Three gravitating masses, 3, 4 and 6

In the 3D continuum (ħ = 1), three particles with masses 3, 4 and 6 have
H = p₁²/6 + p₂²/8 + p₃²/12 − 12/r₁₂ − 18/r₁₃ − 24/r₂₃.
E is the bottom of the spectrum at zero total momentum.

Final and intermediate bounds are rounded outwards (lower ones down, upper ones up), with their coefficients rounded in the safe direction. Gaps come from the printed bounds.

1. Pairs. If the momentum k is conjugate to a separation r, then ak² − g/r is a hydrogen atom, so at least −g²/(4a). A sum of such terms is at least the sum of their minima. If each particle splits its kinetic energy equally among its pairs, they get a = 7/48, 1/8, 5/48, and E ≥ −(144/(7/48) + 324/(1/8) + 576/(5/48))/4 = −79704/35 ≥ −2278.

2. Pairs at zero total momentum. Each of these momenta is conjugate to its pair's separation, and is squared using p₁ + p₂ + p₃ = 0:
k₁₂ = 2p₁/3 − p₂/3, k₁₂² = 2p₁²/3 + p₂²/3 − 2p₃²/9
k₁₃ = 3p₁/4 − p₃/4, k₁₃² = 3p₁²/4 − 3p₂²/16 + p₃²/4
k₂₃ = 5p₂/8 − 3p₃/8, k₂₃² = −15p₁²/64 + 5p₂²/8 + 3p₃²/8
The kinetic energy is at least k₁₂²/8 + 44k₁₃²/261 + 16k₂₃²/87, term by term:
p₁²: (2/3)(1/8) + (3/4)(44/261) − (15/64)(16/87) = 1/6
p₂²: (1/3)(1/8) − (3/16)(44/261) + (5/8)(16/87) = 1/8
p₃²: −(2/9)(1/8) + (1/4)(44/261) + (3/8)(16/87) = 1/12
So E ≥ −(144/(1/8) + 324/(44/261) + 576/(16/87))/4 = −68265/44 ≥ −1552.

3. Local energy. The positive ψ = exp(−144r₁₂/7 − 36r₁₃ − 57.6r₂₃) cancels every 1/r, and by Barta's inequality E is at least the least value of
Hψ/ψ = −864/7 − 324 − 691.2 − (1728/7)·cos θ₁ − (10368/35)·cos θ₂ − 345.6·cos θ₃,
where θᵢ is the triangle's angle at i. With unit vectors eᵢ along the opposite sides, taken round the triangle, Σ wᵢ cos θᵢ = w₁w₂w₃(Σ 1/wᵢ² − |Σ eᵢ/wᵢ|²)/2. Dropping the square leaves (345.6·(10368/35)/(1728/7) + 345.6·(1728/7)/(10368/35) + (10368/35)·(1728/7)/345.6)/2 = 560016/1225. So E ≥ −1596.

4. A trial state. Any state's mean energy bounds E from above. Put r₁₂ = x + y, r₁₃ = x + z, r₂₃ = y + z, with volume r₁₂r₁₃r₂₃ dx dy dz. For the weight exp(−αx − βy − γz), let Π = αβγ. In units of 1/Π³, the overlap (the integral of 1) is 2(α + β + γ)(αβ + αγ + βγ) − 4Π, and the integral of 1/r₁₂ is 2α²β² + (α + β + γ)Π. By parts, ψ = e^(−F) has ⟨p²⟩ = ⟨∇²F⟩/2. Take ψ = exp(−r₁₂ − 3r₁₃/2 − 5r₂₃/2).
ψ² has (α, β, γ) = (5, 7, 8), Π = 280 and overlap 2·20·131 − 4·280 = 4120. 1/r₁₂ gives 2·35² + 5600 = 8050, 1/r₁₃ gives 2·40² + 5600 = 8800 and 1/r₂₃ gives 2·56² + 5600 = 11872.
Then p₁² gives 8050 + (3/2)·8800 = 21250, p₂² gives 8050 + (5/2)·11872 = 37730 and p₃² gives (3/2)·8800 + (5/2)·11872 = 42880. The kinetic energy is (1/6)·21250 + (1/8)·37730 + (1/12)·42880 = 47325/4 and the net attraction is 12·8050 + 18·8800 + 24·11872 = 539928.
Multiplying the exponents by λ gives ⟨H⟩ ≤ 2.8717λ² − 131.05λ. At λ ≈ 22.82, E ≤ −131.05²/(4·2.8717) ≤ −1495.

Result: −1552 ≤ E ≤ −1495. Relative to the trial state's total binding, 1495, the gaps are 52.4% (equal shares), 3.8% (tuned shares) and 6.8% (local energy). A large basis gives −1497 (uncertified), 55 above the lower bound and 2 below the upper.

Since ⟨k²⟩ ≥ ⟨1/r⟩², step 2 also shows that the true ground state has Σ a(⟨1/r⟩ − g/(2a))² ≤ 1552 − 1495 = 57. Hence
⟨1/r₁₂⟩ lies within √(57/(1/8)) of 12/(2·(1/8)), so between 26.6 and 69.4; the trial state has 44.6.
⟨1/r₁₃⟩ lies within √(57/(44/261)) of 18/(2·(44/261)), so between 34.9 and 71.8; the trial state has 48.7.
⟨1/r₂₃⟩ lies within √(57/(16/87)) of 24/(2·(16/87)), so between 47.6 and 82.9; the trial state has 65.8.

Second case. Three particles with masses 3, 4 and 6 have
H = p₁²/6 + p₂²/8 + p₃²/12 − 1/r₁₂ − 1/r₁₃ − 1/r₂₃.

1. Pairs. If each particle splits its kinetic energy equally among its pairs, they get a = 7/48, 1/8, 5/48, and E ≥ −(1/(7/48) + 1/(1/8) + 1/(5/48))/4 = −214/35 ≥ −6.115.

2. Pairs at zero total momentum.
k₁₂ = 0.57p₁ − 0.43p₂, k₁₂² = 0.57p₁² + 0.43p₂² − 0.2451p₃²
k₁₃ = 0.6p₁ − 0.4p₃, k₁₃² = 0.6p₁² − 0.24p₂² + 0.4p₃²
k₂₃ = 0.6p₂ − 0.4p₃, k₂₃² = −0.24p₁² + 0.6p₂² + 0.4p₃²
The kinetic energy is at least 0.177k₁₂² + 0.168k₁₃² + 0.148k₂₃², term by term:
p₁²: 0.57·0.177 + 0.6·0.168 − 0.24·0.148 ≤ 1/6
p₂²: 0.43·0.177 − 0.24·0.168 + 0.6·0.148 ≤ 1/8
p₃²: −0.2451·0.177 + 0.4·0.168 + 0.4·0.148 ≤ 1/12
So E ≥ −(1/0.177 + 1/0.168 + 1/0.148)/4 ≥ −4.590.

3. Local energy. The positive ψ = exp(−12r₁₂/7 − 2r₁₃ − 2.4r₂₃) cancels every 1/r, and by Barta's inequality E is at least the least value of
Hψ/ψ = −6/7 − 1 − 1.2 − (8/7)·cos θ₁ − (36/35)·cos θ₂ − 0.8·cos θ₃,
where θᵢ is the triangle's angle at i. Dropping the square leaves ((8/7)·(36/35)/0.8 + (8/7)·0.8/(36/35) + (36/35)·0.8/(8/7))/2 = 16969/11025. So E ≥ −4.597.

4. A trial state. Take ψ = exp(−3r₁₂/2 − 2r₁₃ − 5r₂₃/2).
ψ² has (α, β, γ) = (7, 8, 9), Π = 504 and overlap 2·24·191 − 4·504 = 7152. 1/r₁₂ gives 2·56² + 12096 = 18368, 1/r₁₃ gives 2·63² + 12096 = 20034 and 1/r₂₃ gives 2·72² + 12096 = 22464.
Then p₁² gives (3/2)·18368 + 2·20034 = 67620, p₂² gives (3/2)·18368 + (5/2)·22464 = 83712 and p₃² gives 2·20034 + (5/2)·22464 = 96228. The kinetic energy is (1/6)·67620 + (1/8)·83712 + (1/12)·96228 = 29753 and the net attraction is 18368 + 20034 + 22464 = 60866.
Multiplying the exponents by λ gives ⟨H⟩ ≤ 4.1601λ² − 8.5103λ. At λ ≈ 1.023, E ≤ −8.5103²/(4·4.1601) ≤ −4.352.

Result: −4.590 ≤ E ≤ −4.352. Relative to the trial state's total binding, 4.352, the gaps are 40.5% (equal shares), 5.5% (tuned shares) and 5.6% (local energy). A large basis gives −4.358 (uncertified).

Since ⟨k²⟩ ≥ ⟨1/r⟩², step 2 also shows that the true ground state has Σ a(⟨1/r⟩ − g/(2a))² ≤ 4.590 − 4.352 = 0.238. Hence
⟨1/r₁₂⟩ lies within √(0.238/0.177) of 1/(2·0.177), so between 1.66 and 3.99; the trial state has 2.63.
⟨1/r₁₃⟩ lies within √(0.238/0.168) of 1/(2·0.168), so between 1.78 and 4.17; the trial state has 2.87.
⟨1/r₂₃⟩ lies within √(0.238/0.148) of 1/(2·0.148), so between 2.11 and 4.65; the trial state has 3.21.